An electron and a repulsive charge in a hard sphere with a transverse electric field and a magnetic field

In atomic units and without spin, H = ½(p + A)² + 1/r + 6x, with A = 2(−y, x, 0), in the continuum ball r < 1, with ψ = 0 at its wall. Enclose E, the lowest level with odd parity in z. Levels are counted within that sector.

Bounds are rounded outwards (lower ones and floors down, upper ones up). Gaps come from the printed numbers.

Split off U = 6x + 2(x² + y²), which is at least −6 in the ball. The rest, including 2L_z, separates, and local energies bound its first levels:
level | orbital (m) | at least | with U = −6
1 | 2p (0) | 11.92 | 5.92
2 | 3d (−1) | 16.23 | 10.23
3 | 3d (1) | 20.23 | 14.23
4 | 4f (−2) | 21.92 | 15.92
5 | 4f (0) | 25.92 | 19.92

Try f = r(1 − r)Y(1, 0), where Y(ℓ, m) are normalized spherical harmonics with Condon–Shortley signs.
  xY(1, 0) = r[−(√10/10)Y(2, 1) + (√10/10)Y(2, −1)], and ⟨r⟩ = 5/8.
  (x² + y²)Y(1, 0) = r²[(2/5)Y(1, 0) − (2√21/35)Y(3, 0)], and ⟨r²⟩ = 5/12.
With ⟨½p²⟩ = 21/2 and ⟨1/r⟩ = 7/4, E ≤ 10.5 + 1.75 + 1/3 ≤ 12.59, and the variance is 32.35. Temple's bound E ≥ ⟨H⟩ − variance/(ρ − ⟨H⟩) needs a floor ρ under level 2 but above ⟨H⟩, and 10.23 is too low.

To raise it, replace U by sU − 6(1 − s), so that every level rises with s. A floor ρ for one level then stays valid at larger s. There, each negative root of (H − ρ)v = μ(H − ρ)²v in a basis gives a floor ρ + 1/μ for one of the levels below (Lehmann). With 455 polynomials, and each s chosen beforehand from their Ritz values:
s | floor used | new floors, from level 1 | seconds, given the matrices
0.55 | 19.92 for level 5 | 9.25, 13.76, 17.75, 19.56 | 0.08
0.8 | 19.56 for level 4 | 10.68, 15.32, 19.30 | 0.07
1 | 19.30 for level 3 | 11.78, 16.56 | 0.07
With ρ = 16.56 as the floor for level 2, the single function f gives about 12.583 − 32.35/3.977, so E ≥ 4.4. Three orthogonal functions, each normalized, do better:
function | row of H | row of H² | coefficient
r(1 − r)Y(1, 0) | 12.583, 2.285, −1.225 | 190.69, 209.01, −44.29 | 15
r(1 − r)(r − 5/8)Y(1, 0) | 2.285, 35.266, −0.569 | 209.01, 1771.09, −43.04 | −2
r²(1 − r)Y(2, 1) | −1.225, −0.569, 22.082 | −44.29, −43.04, 622.01 | 1
That mixture has ⟨H⟩ ≈ 2822.747/230 ≈ 12.273, ⟨H²⟩ ≈ 36914.48/230 ≈ 160.50 and variance 9.87, so 9.9 ≤ E ≤ 12.3.

Lehmann's lower bound is Temple's for the best mixture. Here it and Ritz's upper bound use polynomials in r, x, y and z that vanish at the wall, and Δ ≈ 4.77 is the distance to level 2.
degree | functions | Lehmann from 16.56 | Ritz | gap/Δ | seconds, given the matrices
2 | 1 | 4.4 | 12.6 | 1.7 | 0.003
3 | 4 | 10.0 | 12.0 | 0.42 | 0.003
4 | 10 | 11.69 | 11.80 | 0.023 | 0.003
5 | 20 | 11.770 | 11.789 | 0.0040 | 0.004
6 | 35 | 11.78666 | 11.78720 | 1.1e-4 | 0.007
8 | 84 | 11.7871519 | 11.7871550 | 6.5e-7 | 0.008
The first floor, 10.23, is below E itself.

The best function has ⟨x⟩ ≈ −0.144 (f has 0) and ⟨x² + y²⟩ ≈ 0.163 (f has 0.167), and its largest weights are 0.92494 on Y(1, 0), 0.05725 on Y(2, −1), 0.01649 on Y(2, 1), 0.00115 on Y(3, −2) and 1.1e-4 on Y(3, 2) (uncertified).

Scaling the applied fields:
factor | steps in s | level 2's floor before | after | lower | upper
0.1 | 0 | 17.43 | 17.43 | 11.9252 | 11.9253
0.3 | 1 | 15.83 | 17.66 | 11.9148 | 11.9149
0.7 | 2 | 12.63 | 16.99 | 11.8606 | 11.8607
1 | 3 | 10.23 | 16.56 | 11.7871 | 11.7872
1.3 | 2 | 7.83 | 16.17 | 11.6811 | 11.6812